An electron and a repulsive charge in a hard sphere with an electric field

In atomic units and without spin, H = ½p² + 1/r + 0.8z in the continuum ball r < 2, with ψ = 0 at its wall. Enclose E, the lowest level with L_z = 2. Levels are counted within that sector.

Bounds are rounded outwards (lower ones and floors down, upper ones up). Gaps come from the printed numbers.

Split off U = 0.8z, which is at least −1.6 in the ball. The rest separates, and local energies bound its first levels:
level | orbital | at least | with U = −1.6
1 | 3d | 4.961 | 3.361
2 | 4f | 6.858 | 5.258
3 | 5g | 9.087 | 7.487

Try f = r²(2 − r)Y(2, 2), where Y(ℓ, m) are normalized spherical harmonics with Condon–Shortley signs.
  zY(2, 2) = r[(√7/7)Y(3, 2)], and ⟨r⟩ = 7/5.
With ⟨½p²⟩ = 9/2 and ⟨1/r⟩ = 3/4, E ≤ 4.5 + 0.75 ≤ 5.250, and the variance is 7.874. Temple's bound E ≥ ⟨H⟩ − variance/(ρ − ⟨H⟩) needs a floor ρ under level 2 but above ⟨H⟩, and 5.258 is one.

To raise it, replace U by sU − 1.6(1 − s), so that every level rises with s. A floor ρ for one level then stays valid at larger s. There, each negative root of (H − ρ)v = μ(H − ρ)²v in a basis gives a floor ρ + 1/μ for one of the levels below (Lehmann). With 105 polynomials, and each s chosen beforehand from their Ritz values:
s | floor used | new floors, from level 1 | seconds, given the matrices
1 | 7.487 for level 3 | 4.876, 6.832 | 0.005
With ρ = 6.832 as the floor for level 2, the single function f gives E ≥ 5.2500 − 7.874/1.582 ≥ 0.2. Four orthogonal functions, each normalized, do better:
function | row of H | row of H² | coefficient
r²(2 − r)Y(2, 2) | 5.2500, 1.4475, 0.4315, 0 | 35.436, 49.463, 5.785, 2.049 | 50
r²(2 − r)(r − 7/5)Y(2, 2) | 1.4475, 12.9643, 0.1561, 0.3750 | 49.463, 269.796, 4.948, 12.981 | −11
r³(2 − r)Y(3, 2) | 0.4315, 0.1561, 7.5625, 2.7322 | 5.785, 4.948, 80.537, 129.767 | −5
r³(2 − r)(r − 3/2)Y(3, 2) | 0, 0.3750, 2.7322, 17.6042 | 2.049, 12.981, 129.767, 561.245 | 1
That mixture has ⟨H⟩ ≈ 13073.946/2647 ≈ 4.9392, ⟨H²⟩ ≈ 65674.114/2647 ≈ 24.811 and variance 0.415, so 4.71 ≤ E ≤ 4.94.

Lehmann's lower bound is Temple's for the best mixture. Here it and Ritz's upper bound use polynomials in r, x, y and z that vanish at the wall, and Δ ≈ 1.96 is the distance to level 2.
degree | functions | Lehmann from 5.258 | Lehmann from 6.832 | Ritz | gap/Δ | seconds, given the matrices
3 | 1 | −979 | 0.2 | 5.3 | 2.6 | 0.004
4 | 3 | 3.2 | 4.72 | 4.93 | 0.11 | 0.004
5 | 6 | 4.65 | 4.840 | 4.880 | 0.020 | 0.004
6 | 10 | 4.849 | 4.8747 | 4.8768 | 0.0011 | 0.004
7 | 15 | 4.8753 | 4.87636 | 4.87654 | 9.2e-5 | 0.004
9 | 28 | 4.8765278 | 4.87652969 | 4.87653013 | 2.2e-7 | 0.005

The best function has ⟨z⟩ ≈ −0.210 (f has 0), and its largest weights are 0.9570 on Y(2, 2), 0.0424 on Y(3, 2), 5.9e-4 on Y(4, 2) and 3.8e-6 on Y(5, 2) (uncertified).

Scaling the applied field:
factor | steps in s | level 2's floor before | after | lower | upper
0.1 | 0 | 6.698 | 6.698 | 4.96090 | 4.96091
0.3 | 1 | 6.378 | 6.856 | 4.95401 | 4.95402
0.7 | 1 | 5.738 | 6.845 | 4.91973 | 4.91974
1 | 1 | 5.258 | 6.832 | 4.87652 | 4.87654
1.3 | 1 | 4.778 | 6.814 | 4.81891 | 4.81892